When does the finite-range well r⁴ first bind in four dimensions, ℓ = 0? Pointwise and averaged bounds

Take H = −∇² − g v(r) (ħ = 1, mass ½) in the continuum in four dimensions, with v(r) = r⁴ for r < 1 and v = 0 beyond. Bound states with ℓ = 0 appear at g = g₁, g₂, …. Write the radial function at zero energy as f, and bound g₁ by iterating from f₀ = 1 − 2r/3. Compare the start 1 − r⁴/3, and the case of ℓ = 1.

Bounds are rounded outwards (lower ones down, upper ones up), and Temple's parameter ρ is rounded down. Errors and gaps come from the printed numbers.

Let h = Gf be the bounded solution of −h″ − 3h′/r = v f on r ≤ 1 with h′(1) = −2h(1), which joins on to the radial function 1/r² outside. G has a positive kernel and eigenvalues 1/gⱼ, so g₁ lies between the extremes of f/Gf for any positive f (Collatz–Wielandt). Put fₙ₊₁ = Gfₙ.

v f₀ = r⁴ − 2r⁵/3
f₁ = 1/28 − r⁶/48 + 2r⁷/189
f₀/f₁ has its minimum (1/3)/(11/432) = 144/11 ≈ 13.091 at r = 1, and has its maximum 1/(1/28) = 28 at r = 0. Indeed f₀ − (144/11)f₁ = (1 − r)²(123 + 92r + 61r² + 30r³ − r⁴ − 32r⁵)/231 ≥ 0.
v f₁ = r⁴/28 − r¹⁰/48 + 2r¹¹/189
f₂ = 113/44928 − r⁶/1344 + r¹²/8064 − 2r¹³/36855
f₁/f₂ has its minimum (11/432)/(167/90720) = 2310/167 ≈ 13.832 at r = 1, and has its maximum (1/28)/(113/44928) = 11232/791 ≈ 14.200 at r = 0.
v f₂ = 113r⁴/44928 − r¹⁰/1344 + r¹⁶/8064 − 2r¹⁷/36855
f₃ = 4981/27578880 − 113r⁶/2156544 + r¹²/225792 − r¹⁸/2903040 + 2r¹⁹/14705145
f₂/f₃ has its minimum (167/90720)/(16147/121927680) = 224448/16147 ≈ 13.900 at r = 1, and has its maximum (113/44928)/(4981/27578880) = 901740/64753 ≈ 13.926 at r = 0.

G is symmetric, so aᵢ₊ⱼ = ∫₀¹ r³ v fᵢ fⱼ dr depends only on i + j, and each aₖ/aₖ₊₁ is a Rayleigh quotient above g₁.
a₀ = 1/8 − 4/27 + 2/45 = 23/1080 ≈ 0.02129630
a₁ = 1/224 − 1/378 − 1/672 + 37/22680 − 1/2268 = 23/15120 ≈ 0.001521164, a₀/a₁ = 14
a₂ = 43991/402361344 ≈ 0.0001093321, a₁/a₂ = 3060288/219955 ≈ 13.91325
a₃ ≈ 7.861660×10⁻⁶, a₂/a₃ ≈ 13.90700
a₄ ≈ 5.653220×10⁻⁷, a₃/a₄ ≈ 13.90652

Temple's inequality needs a number ρ ≤ g₂. Here Tr G = ∫₀¹ r v dr/2 = 1/12 ≈ 0.083333, so g₁ ≤ a₁/a₂ ≤ 13.92 gives g₂ ≥ 1/(1/12 − 1/13.92) ≥ 87. With ρ = 87, g₁ ≥ (ρaₖ₊₁ − aₖ)/(ρaₖ₊₂ − aₖ₊₁) if the numerator is positive, and k = 0 gives about 0.111045/0.00799073. The row for fₙ gives the extremes of fₙ₋₁/fₙ, and then Temple's lower and Rayleigh's upper bound from the unrounded moments up to a₂ₙ, each pair with its relative gap.

iterate | least ratio | greatest | gap/g₁ | Temple | Rayleigh | gap/g₁
f₁ | 13.09 | 28.0 | 107% | 13.8967 | 13.9133 | 0.12%
f₂ | 13.832 | 14.20 | 2.6% | 13.906425 | 13.906517 | 0.00066%
f₃ | 13.9002 | 13.926 | 0.19% | 13.90647572 | 13.90647629 | 4.1×10⁻⁶%

A validated node count gives 13.90647603 < g₁ < 13.90647604, and g₂ ≈ 176.6. Measured from the middle of that interval, the last step divided the least ratio's error by 12 and Rayleigh's by 160. Knowing g₂ ≥ 176 would raise Temple's bound at f₂ to 13.90647555, and cut its error from 0.00037% to 3.5×10⁻⁶%.

Starting instead from f₀ = 1 − r⁴/3:
v f₀ = r⁴ − r⁸/3
f₁ = 1/15 − r⁶/48 + r¹⁰/360
f₀/f₁ has its minimum (2/3)/(7/144) = 96/7 ≈ 13.714 at r = 1, and has its maximum 1/(1/15) = 15 at r = 0. Indeed f₀ − (96/7)f₁ = (1 − r²)²(9 + 18r² − 8r⁴ − 4r⁶)/105 ≥ 0.
v f₁ = r⁴/15 − r¹⁰/48 + r¹⁴/360
f₂ = 11/2304 − r⁶/720 + r¹²/8064 − r¹⁶/103680
f₁/f₂ has its minimum (7/144)/(127/36288) = 1764/127 ≈ 13.890 at r = 1, and has its maximum (1/15)/(11/2304) = 768/55 ≈ 13.964 at r = 0. Indeed f₁ − (1764/127)f₂ = (1 − r²)²(129 + 258r² + 387r⁴ − 48r⁶ − 483r⁸ + 98r¹⁰ + 49r¹²)/365760 ≥ 0.
a₀ = 1/8 − 1/18 + 1/144 = 11/144 ≈ 0.07638889
a₁ = 1/120 − 1/540 − 1/672 + 7/12960 − 1/23760 = 137/24948 ≈ 0.005491422, a₀/a₁ = 7623/548 ≈ 13.91058
a₂ = 11/18432 − 11/82944 − 1/10080 + 1/38880 + 1/161280 − 37/17418240 + 1/8709120 = 3439/8709120 ≈ 0.0003948734, a₁/a₂ = 526080/37829 ≈ 13.90679
So a₁/a₂ gives g₁ ≤ 13.90680, an error of 0.0023% instead of 0.049%, and f₁/f₂ lies between 13.889 and 13.964, a gap of 0.54% instead of 2.6%.

For ℓ = 1, the radial function is r f, −h″ − 5h′/r = v f with h′(1) = −4h(1), and aᵢ₊ⱼ = ∫₀¹ r⁵ v fᵢ fⱼ dr. From f₀ = 1 − 4r/5:
v f₀ = r⁴ − 4r⁵/5
f₁ = 11/840 − r⁶/60 + 4r⁷/385
f₀/f₁ has its minimum (1/5)/(3/440) = 88/3 ≈ 29.333 at r = 1, and has its maximum 1/(11/840) = 840/11 ≈ 76.364 at r = 0. Indeed f₀ − (88/3)f₁ = 2(1 − r)²(97 + 68r + 39r² + 10r³ − 19r⁴ − 48r⁵)/315 ≥ 0.
v f₁ = 11r⁴/840 − r¹⁰/60 + 4r¹¹/385
f₂ = 41/102960 − 11r⁶/50400 + r¹²/11520 − 4r¹³/85085
f₁/f₂ has its minimum (3/440)/(263/1196800) = 8160/263 ≈ 31.027 at r = 1, and has its maximum (11/840)/(41/102960) = 9438/287 ≈ 32.885 at r = 0.
a₀ = 1/10 − 8/55 + 4/75 = 13/1650 ≈ 0.007878788
a₁ = 11/8400 − 1/1050 − 1/960 + 137/98175 − 8/17325 = 61/244800 ≈ 0.0002491830, a₀/a₁ = 21216/671 ≈ 31.61848
a₂ = 36061/4541856000 ≈ 7.939706×10⁻⁶, a₁/a₂ = 3395260/108183 ≈ 31.38441
a₃ ≈ 2.532264×10⁻⁷, a₂/a₃ = 117126128/3735583 ≈ 31.35418
a₄ ≈ 8.077384×10⁻⁹, a₃/a₄ ≈ 31.35005
Tr G = 1/24 ≈ 0.041667 and g₁ ≤ a₁/a₂ ≤ 31.39 allow ρ = 101. Temple's quotient at f₂ is about 0.00001763616/(5.625893×10⁻⁷), so the moments give 31.3481 ≤ g₁ ≤ 31.35006, while f₁/f₂ lies between 31.02 and 32.9. These gaps are 0.0063% and 6.0% of the node count's g₁ ≈ 31.35.